Five electrons on a sphere

Five electrons move on a continuous sphere of radius R = 0.3 bohr. In units of R and ħ²/mR², and with angular momenta l, H = Σ½lᵢ² + ΣV over ten pairs, with V = 0.3/r along the chord r. E is the lowest level of symmetry ²Gᵉ.

Bounds are rounded outwards (lower ones down, upper ones up). Gaps come from the printed numbers.

Shells l = 0, 1, 2, 3, … have energies 0, 1, 3, 6, … This symmetry first occurs in the configuration s²p²d, and has 1, 1, 7, 5, 6, 10, 21, … multiplets at kinetic energies 5, 7, 8, 9, 10, 11, 12, … So r ≤ 2 gives E ≥ 5 + 10 × 0.15 = 6.5.

In Legendre polynomials 1/r = ΣPₖ and r = 4/3 − (4/5)P₁ − (4/21)P₂ − (4/45)P₃ − … By exchange symmetry and angular momentum J, that state and the first of some other symmetries have these numbers of pairs.
pair | J | ⟨1/r⟩ = ⟨P₀⟩ + ⟨P₁⟩ + … | ⟨r⟩ | ²Gᵉ | ⁴Fᵉ | ⁴Dᵉ | ⁴G°
s², symmetric | 0 | 1 | 4/3 | 1 | 1 | 1 | 0
sp, antisymmetric | 1 | 1 − 1/3 = 2/3 | 8/5 | 3 | 3 | 3 | 5/2
sp, symmetric | 1 | 1 + 1/3 = 4/3 | 16/15 | 1 | 1 | 1 | 1/2
sd, antisymmetric | 2 | 1 + 0 − 1/5 = 4/5 | 48/35 | 3/2 | 3/2 | 3/2 | 1
sd, symmetric | 2 | 1 + 0 + 1/5 = 6/5 | 136/105 | 1/2 | 1/2 | 1/2 | 0
p², antisymmetric | 1 | 1 + 0 − 1/5 = 4/5 | 48/35 | 0 | 1 | 1 | 3/2
p², symmetric | 2 | 1 + 0 + 1/25 = 26/25 | 232/175 | 1 | 0 | 0 | 3/2
pd, antisymmetric | 1 | 1 − 1/15 + 1/5 − 9/35 = 92/105 | 48/35 | 0 | 0 | 9/10 | 0
pd, antisymmetric | 2 | 1 + 1/5 − 1/5 − 3/35 = 32/35 | 128/105 | 0 | 2/3 | 1/6 | 2/3
pd, antisymmetric | 3 | 1 − 2/5 + 2/35 − 3/245 = 158/245 | 1208/735 | 3/2 | 4/3 | 14/15 | 11/6
pd, symmetric | 3 | 1 + 2/5 + 2/35 + 3/245 = 72/49 | 736/735 | 1/2 | 0 | 0 | 1/2
For ²Gᵉ, first order is 5 + 0.3 × (1.0000 + 2.0000 + 1.3333 + 1.2000 + 0.6000 + 1.0400 + 0.9673 + 0.7347), so E ≤ 7.663. Bazley's V ≥ Π(ΠV⁻¹Π)⁻¹Π, with Π projecting on this configuration, puts 1/⟨r⟩ for ⟨1/r⟩, giving 5 + 0.3 × (0.7500 + 1.8750 + 0.9375 + 1.0938 + 0.3860 + 0.7543 + 0.9127 + 0.4993) ≈ 7.163, but the untouched levels start at 7, so only that much is proved.

Projecting V + c on all products under a kinetic cut leaves the others above cut − 10c. For example 1/(V + 1.4) ≈ 0.600 − 0.0795P₁ − 0.0602P₂ − 0.0477P₃ − … Against Rayleigh–Ritz there, relative to the Coulomb shift 2.62:
cut | multiplets | c | lower | upper | gap | time
8 | 2 | 0 | 7.255 | 7.658 | 15% | 20 ms
10 | 14 | 0.2 | 7.422 | 7.637 | 8.2% | 70 ms
12 | 30 | 0.4 | 7.469 | 7.628 | 6.1% | 0.13 s
15 | 94 | 0.7 | 7.504 | 7.622 | 4.5% | 0.34 s
18 | 220 | 1 | 7.527 | 7.618 | 3.5% | 0.89 s
22 | 472 | 1.4 | 7.542 | 7.616 | 2.8% | 2.7 s
At the last cut c = 0 would give 7.492. Altogether 7.542 ≤ E ≤ 7.616. In the trial state's main configurations, the projected (and trial) state has weight 0.992 (0.989) in s²p²d, 0.003 (0.004) in sp²d², 0.002 (0.002) in p⁴d, 0.001 (0.001) in sp³f and 0.001 (0.001) in s²pdf, and its pairs average P₁ ≈ −0.120 (−0.121), P₂ ≈ −0.013 (−0.016) and P₃ ≈ −0.004 (−0.005).

The same method encloses those other symmetries' lowest levels.
symmetry | first in | first order | lowest level | against E
⁴Fᵉ | s²p²d | 5 + 0.3 × (1.0000 + 2.0000 + 1.3333 + 1.2000 + 0.6000 + 0.8000 + 0.6095 + 0.8599) ≈ 7.521 | [7.430, 7.487] | 0.055 to 0.186 below
⁴Dᵉ | s²p²d | 5 + 0.3 × (1.0000 + 2.0000 + 1.3333 + 1.2000 + 0.6000 + 0.8000 + 0.7886 + 0.1524 + 0.6019) ≈ 7.543 | [7.448, 7.507] | 0.035 to 0.168 below
⁴G° | sp³d | 6 + 0.3 × (1.6667 + 0.6667 + 0.8000 + 1.2000 + 1.5600 + 0.6095 + 1.1823 + 0.7347) ≈ 8.526 | [8.435, 8.489] | 0.819 to 0.947 above